A lower bound on the ⁴S° energy of Hf⁶⁵⁺ from three moments of the distance between electrons

In Hf⁶⁵⁺, N = 7 electrons move around a fixed nucleus of charge Z = 72. In atomic units their nonrelativistic Hamiltonian is H = Σ h_i + Σ 1/r_ij, with h = −½∇² − Z/r and the second sum over the 21 pairs. We bound E, the lowest energy with total spin S = 3/2, orbital angular momentum L = 0 and odd parity, in the continuum and not just in a basis set. H conserves those and the z components of S and L, so we fix them all. States and levels of H always mean those of this sector. Working is shown rounded, but the final bounds have been verified in interval arithmetic from the exact integrals. Bounds on E are rounded outwards, and the windows between them come from the printed numbers. Some other working uses unrounded values, so its last digits may not match, and a number printed as zero may only be small.

Shells and pairs
The levels of h are −Z²/2n², which is −2592 for the K shell (1s) and −648 for the L shell (2s and 2p). Call everything orthogonal to them external, or X. There h ≥ −Z²/18 = −288.0. The lowest occupation of the shells is K²L⁵, with a one-electron energy of −(13/8)Z² = −8424. Its only ⁴S° term comes from the configuration 1s² 2s² 2p³.

The mean of any function of r₁₂ in a pair state is a combination of the direct and exchange radial integrals F^k and G^k of its k-th Legendre component. For Z = 1 these are:
integral | r₁₂ | 1/r₁₂ | 1/r₁₂²
F⁰(1s,1s) | 35/16 | 5/8 | 2/3
F⁰(1s,2s) | 1007/162 | 17/81 | 0.09007
G⁰(1s,2s) | −896/19683 | 16/729 | 512/10935
F⁰(1s,2p) | 2549/486 | 59/243 | 0.08833
G¹(1s,2p) | −896/2187 | 112/2187 | 256/3645
F⁰(2s,2s) | 2167/256 | 77/512 | 4/105
F⁰(2s,2p) | 2001/256 | 83/512 | 17/420
G¹(2s,2p) | −837/256 | 45/512 | 3/56
F⁰(2p,2p) | 1815/256 | 93/512 | 11/210
F²(2p,2p) | −165/256 | 45/512 | 2/21

They scale as 1/Z, Z and Z². Here are the pair states at Z = 72, with the mean number of pairs that the ⁴S° term has in each.
pair | number | integrals | ⟨r₁₂⟩ | ⟨1/r₁₂⟩ | ⟨1/r₁₂²⟩
1s² ¹S | 1 | F⁰ | 0.03038 | 45.00 | 3456
1s2s ¹S | 1 | F⁰ + G⁰ | 0.08570 | 16.69 | 709.6
1s2s ³S | 3 | F⁰ − G⁰ | 0.08697 | 13.53 | 224.2
1s2p ¹P° | 3/2 | F⁰ + (1/3)G¹ | 0.07095 | 18.71 | 579.3
1s2p ³P° | 9/2 | F⁰ − (1/3)G¹ | 0.07474 | 16.25 | 336.5
2s² ¹S | 1 | F⁰ | 0.1176 | 10.83 | 197.5
2s2p ¹P° | 3/2 | F⁰ + (1/3)G¹ | 0.09342 | 13.78 | 302.4
2s2p ³P° | 9/2 | F⁰ − (1/3)G¹ | 0.1237 | 9.562 | 117.3
2p² ¹S | 0 | F⁰ + (2/5)F² | 0.09489 | 15.61 | 469.0
2p² ³P | 3 | F⁰ − (1/5)F² | 0.1003 | 11.81 | 172.8
2p² ¹D | 0 | F⁰ + (1/25)F² | 0.09811 | 13.33 | 291.3
The pairs 2s² ¹S and 2p² ¹S have the same symmetry. The element between them, −G¹(2s,2p)/√3, is 0.02622 for r₁₂ and −3.654 for 1/r₁₂.

The upper bound
Summed over the pairs, the repulsion is 45.00 + 16.69 + 3·13.53 + (3/2)·18.71 + (9/2)·16.25 + 10.83 + (3/2)·13.78 + (9/2)·9.562 + 3·11.81 = 313.5, so the hydrogenic state has the energy −8110.5. With Z − q in place of Z in its orbitals, it has −(13/8)(Z² − q²) + 4.354(Z − q). That is least at q = 1.34, and gives E ≤ −8113.4. Hydrogenic orbitals with the separate charges 71.6 for 1s, 70.2 for 2s and 69.2 for 2p, made orthogonal in order of n, give E ≤ −8115.1.

A first lower bound
Bazley's inequality says that 1/r₁₂ ≥ Π(Π r₁₂ Π)⁻¹Π for any projector Π on pair states. For each pair we may choose Π according to where the other electrons are, since that commutes with everything that acts on the pair. Take Π to project on the KK, KL or LL pair states, whichever makes the number of K electrons 2. The resulting Hamiltonian conserves the occupation of the shells. With two K electrons, each pair within the K and L shells keeps a repulsion of 1/⟨r₁₂⟩. The exception is 2s² ¹S with 2p² ¹S, whose 2 × 2 matrix has to be inverted. That gives them 9.064 and 11.23, with −2.504 between them. All other pairs keep nothing.

In K²L⁵ the repulsion kept is 32.91 + 11.67 + 3·11.50 + (3/2)·14.09 + (9/2)·13.38 + 9.064 + (3/2)·10.70 + (9/2)·8.084 + 3·9.974 = 251.8, which gives an energy of −8172.2. In K²L⁴X, the K and L electrons must have spin 1 or 2. Of such terms, 1s² 2s² 2p² with 1s² 2p⁴ ³P keeps the least repulsion, 32.91 + 11.67 + 3·11.50 + 14.09 + 3·13.38 + 9.064 + 10.70 + 3·8.084 + 9.974 = 187.3 in 1s² 2s² 2p², likewise 202.0 in 1s² 2p⁴, and −1.4 between them. The lower eigenvalue of that matrix is 187.2. In the same way, each other occupation that occurs in the sector has a floor under its energy.
occupation | one-electron energy ≥ | lowest term | repulsion kept | floor
K²L⁴X | −8064.0 | 1s² 2s² 2p² with 1s² 2p⁴ ³P | 187.2 | −7876.8
K²L³X² | −7704.0 | 1s² 2s² 2p with 1s² 2p³ ²P° | 132.4 | −7571.6
KL⁵X | −6120.0 | – | 0 | −6120.0
KL⁴X² | −5760.0 | – | 0 | −5760.0
L⁶X | −4176.0 | – | 0 | −4176.0
L⁵X² | −3816.0 | – | 0 | −3816.0
Of the remaining occupations that symmetry doesn't rule out, K²L²X³ has the lowest floor, −7256.4.
Every floor is higher, so E ≥ −8172.2.

Spending the spare energy
The other occupations have energy to spare, and we can trade it for more repulsion in the lowest one. Write V = 1/r₁₂, W = Π(Π r₁₂ Π)⁻¹Π and Q = 1 − Π. Bazley's inequality loses Δ = ΠVΠ − W. For any operator Y, expanding (1 − r₁₂Y)†V(1 − r₁₂Y) ≥ 0 gives V ≥ Y + Y† − Y†r₁₂Y. With Y = (1 − τ)W + τVΠ, that is V ≥ ΠVΠ − (1 − τ)²Δ + τ(QVΠ + ΠVQ). The last term takes the pair out of Π, and we remove it by completing a square with any κ > 0:
V ≥ ΠVΠ − (1 − τ)²Δ − τ²σ²/κ − κQ, where σ² = ΠV²Π − (ΠVΠ)².
The best τ is Δκ/(Δκ + σ²), which recovers τΔ. In return, a pair that is outside Π now attracts with strength κ. We use this only where the other electrons' shells are those of K²L⁵ less a pair in Π, with its own κ and τ for KK, KL and LL pairs, and keep Bazley's inequality elsewhere.

For example, 1s2p ³P° has Δ = 16.25 − 1/0.07474 = 2.87 and σ² = 336.5 − 16.25² = 72.4. For small κ a class of pairs recovers about κΔ²/σ². Summed over the pairs:
pairs | Δ | σ² | Δ²/σ²
KK | 12.1 | 1431 | 0.10
KL | 31.0 | 1224 | 0.78
LL | 18.5 | 452 | 0.76

Each other occupation pays for every pair whose removal leaves the same shells as removing a pair from K²L⁵. Its spare energy, the height of its floor above −8172.2, has to cover both that payment and the gain in the bound.
occupation | spare energy | payment
K²L⁴X | 295.3 | 2κ_KL + 4κ_LL
K²L³X² | 600.6 | κ_LL
KL⁵X | 2052 | κ_KK + 5κ_KL
KL⁴X² | 2412 | κ_KL
L⁶X | 3996 | 6κ_KK
L⁵X² | 4356 | κ_KK

The occupation with the least to spare for each payment is K²L⁴X. A unit of its spare energy buys at first 0.78/2 = 0.39 from KL pairs or 0.76/4 = 0.19 from LL pairs. It pays nothing for KK pairs, so only the other occupations limit κ_KK. We optimize the prices in several forms, to two digits, and note which occupation has the least left over.
form | κ_KK | κ_KL | κ_LL | least left over | gain
all equal | 44 | 44 | 44 | K²L⁴X | 31.3
only KK pairs | 660 | 0 | 0 | L⁶X | 10.2
only KK and KL pairs | 660 | 130 | 0 | K²L⁴X | 34.0
only KK and LL pairs | 660 | 0 | 67 | K²L⁴X | 23.9
all free | 650 | 77 | 25 | K²L⁴X | 40.1

The proof
KK pairs: σ²/κ is 1431/650 = 2.20, so take τ = 0.85 ≈ 12.1/(12.1 + 2.20). The loss is 0.15²·12.1 + 0.85²·2.20 = 1.86.
KL pairs: σ²/κ is 1224/77 = 15.9, so take τ = 0.66 ≈ 31.0/(31.0 + 15.9). The loss is 0.34²·31.0 + 0.66²·15.9 = 10.5.
LL pairs: σ²/κ is 452/25 = 18.1, so take τ = 0.51 ≈ 18.5/(18.5 + 18.1). The loss is 0.49²·18.5 + 0.51²·18.1 = 9.15.
So K²L⁵ keeps a repulsion of 313.5 − 21.6 = 291.9, for an energy of −8132.1. After paying, the lowest other floors are −7876.8 − 2·77 − 4·25 = −8130.8 for K²L⁴X, −4176.0 − 6·650 = −8076.0 for L⁶X and −7571.6 − 25 = −7596.6 for K²L³X².

Result
−8132.1 ≤ E ≤ −8115.1. The window of 17.0 is 5.4% of the hydrogenic state's repulsion, where Bazley's inequality alone left 57.1.